Frustrated array of π junctions on the checkerboard lattice: moment bootstrap

On the infinite checkerboard lattice (a square lattice with both diagonals in every second square), each site has a phase θ and an integer charge n = −i∂/∂θ. A site has 4 square bonds and 2 diagonal bonds. With θ_ij = θ_i − θ_j,
H = ½ Σ n_i² + (2/3) Σ_square cos θ_ij + (4/3) Σ_diagonal cos θ_ij.
Bound the ground-state energy per site, e.

Bounds and proved ranges are rounded outwards (lower ends down, upper ends up). Gaps come from the rounded bounds.

A first lower bound is an uncertainty relation. Let C + iS = −(2/3) Σ_square exp i(θ − θ_j) − (4/3) Σ_diagonal exp i(θ − θ_j) around a site, so that C² + S² ≤ 256/9. For A = n − i(0.3)S, A†A ≥ 0 reads n² ≥ 0.3C − 0.09S². A site's energy is at least ½n² − ½C ≥ 0.045C² − 0.35C − 1.28, so e ≥ −1.961.

Trial states give the upper bounds −0.583 from a mean-field product with |⟨exp iθ⟩| = 0.83; −0.620 from a product of clusters of 3 sites.

The bootstrap works with the moments of a large periodic lattice's ground state, which stays a ground state when averaged over the space group, complex conjugation, the global phase and (θ, n) → (−θ, −n). Let 1 be a neighbour of site 0 across a square bond and 2 be a neighbour across a diagonal bond, with a prime for another such neighbour, and average over the choices. Products are Weyl-ordered. Then
e = ½⟨n²⟩ + (4/3)⟨cos(θ₀ − θ₁)⟩ + (4/3)⟨cos(θ₀ − θ₂)⟩.
Minimizing this under constraints that the ground state obeys gives a lower bound. For any operators O, the matrix ⟨O†O′⟩ is positive (positivity), and ⟨[H, O]⟩ = 0 (stationarity). As no O can lower the energy, the matrix G(O, O′) = ½⟨O†[H, O′] + O′†[H, O]⟩ is positive too (stability). For example,
⟨[H, n₀ exp i(θ₀ − θ₁)]⟩ = 1/3 + ⟨cos(θ₁ − θ₁′)⟩ + (4/3)⟨cos(θ₁ − θ₂)⟩ − ⟨n₀n₁ cos(θ₀ − θ₁)⟩ + ⟨n₀² cos(θ₀ − θ₁)⟩ − (1/3)⟨cos(2θ₀ − 2θ₁)⟩ − ⟨cos(2θ₀ − θ₁ − θ₁′)⟩ − (4/3)⟨cos(2θ₀ − θ₁ − θ₂)⟩ = 0
⟨[H, n₀ exp i(θ₀ − θ₂)]⟩ = 2/3 + (4/3)⟨cos(θ₁ − θ₂)⟩ + (2/3)⟨cos(θ₂ − θ₂′)⟩ − ⟨n₀n₂ cos(θ₀ − θ₂)⟩ + ⟨n₀² cos(θ₀ − θ₂)⟩ − (2/3)⟨cos(2θ₀ − 2θ₂)⟩ − (4/3)⟨cos(2θ₀ − θ₁ − θ₂)⟩ − (2/3)⟨cos(2θ₀ − θ₂ − θ₂′)⟩ = 0
G(n, n) = −(4/3)⟨cos(θ₀ − θ₁)⟩ − (4/3)⟨cos(θ₀ − θ₂)⟩
G(exp(iθ), exp(iθ)) = 1/2
G(n exp(iθ), n exp(iθ)) = 1/8 + (3/2)⟨n²⟩ − (4/3)⟨cos(θ₀ − θ₁)⟩ − (4/3)⟨cos(θ₀ − θ₂)⟩
G(exp(iθ), n exp(iθ)) = 1/4 + ⟨n²⟩

The first rung is positivity for the operators 1, n₀, and n_j and exp ±iθ_0j for the 6 neighbours j of site 0. Later rungs add stationarity and stability, which grow with the moments in use, and these groups of operators (not counting any that the first rung has):
phases (23 operators): exp iθ within two steps
two-step (62 operators): exp iθ_ik for two-step paths ijk that contain site 0
doubles (12 operators): exp 2iθ_ij on bonds at site 0
kicks (38 operators): exp iθ_i times 1, n_i, n_j or exp iθ_ij on the same bonds
currents (24 operators): n_i exp ±iθ_ij there
Each dual certificate is checked in interval arithmetic. Its residual is controlled by a priori bounds from ⟨n²⟩ ≤ 5.4, which holds because e is at most the energy of n = 0.

Each row keeps the earlier constraints. Where there was a choice, the first column shows the gap that each candidate would leave, and the best was taken. Gaps to −0.620 are relative to the best trial state's gain over the state n = 0, which is 0.620.
gap if added | added | moments | largest matrix | e ≥ | gap | seconds (other candidates excluded)
– | first rung | 21 | 20 | −0.813 | 31% | 0.02
phases 31%, two-step 25%, doubles 25%, kicks 20%, currents 20%, stationarity 31%, stability 31% | kicks | 72 | 38 | −0.745 | 20% | 0.05
phases 18%, two-step 19%, doubles 20%, currents 20%, stationarity 20%, stability 20% | phases | 114 | 54 | −0.733 | 18% | 0.09
two-step 18%, doubles 18%, currents 18%, stationarity 18%, stability 18% | stationarity | 114 | 54 | −0.732 | 18% | 0.1
two-step 18%, doubles 18%, currents 18%, stability 18% | stability | 593 | 54 | −0.729 | 18% | 0.7
two-step 17%, doubles 17%, currents 16% | currents | 593 | 54 | −0.721 | 16% | 1
two-step 16%, doubles 16% | two-step | 951 | 106 | −0.717 | 16% | 3
– | doubles | 1086 | 118 | −0.713 | 15% | 4
The last rung has 104 stationarity equations. Its gap is 16% without currents, 16% without two-step, 16% without doubles and still 15% without any one of stability, stationarity, kicks or phases.

Some optimal moments of the first and last rungs follow. They are uncertified, and quantities at an optimum use their unrounded values. Extremizing a moment on the last rung, with the energy held below the best trial state's, proves a range for it. A dash marks a first-rung moment that isn't in e, or a range that wasn't calculated.
moment | first rung | last rung | proved range
⟨n²⟩ | 0.41 | 0.56 | 0.39 to 0.75
⟨cos(θ₀ − θ₁)⟩ | −0.04 | −0.03 | −0.13 to 0.03
⟨cos(θ₀ − θ₂)⟩ | −0.72 | −0.72 | −0.76 to −0.49
⟨n₀n₁⟩ | – | −0.003 | –
⟨cos(2θ₀ − 2θ₁)⟩ | – | 0.178 | –
At the last optimum, G(exp(iθ), n exp(iθ))² ≤ G(exp(iθ), exp(iθ)) G(n exp(iθ), n exp(iθ)) reads 0.808² ≤ 0.500 × 1.95. In all, −0.713 ≤ e ≤ −0.620. Fitted to the last rung's moments, the operator A ≈ n₀ + 0.21i Σ_square sin θ_0j + 0.82i Σ_diagonal sin θ_0j − 0.033i Σ_square sin 2θ_0j + 0.13i Σ_diagonal sin 2θ_0j has ⟨A†A⟩ = 0.0062 before rounding, against 0.56 for its first term alone, so its square is a nearly tight constraint.

With kicks, phases, stationarity, stability and currents added, at other Josephson couplings:
factor | e ≥ | trial state's e | ⟨n²⟩
1/4 | −0.080 | −0.035 | 0.05 to 0.33
1/2 | −0.261 | −0.185 | 0.14 to 0.55
2 | −1.77 | −1.63 | 0.68 to 1.06
4 | −4.04 | −3.83 | 1.09 to 1.50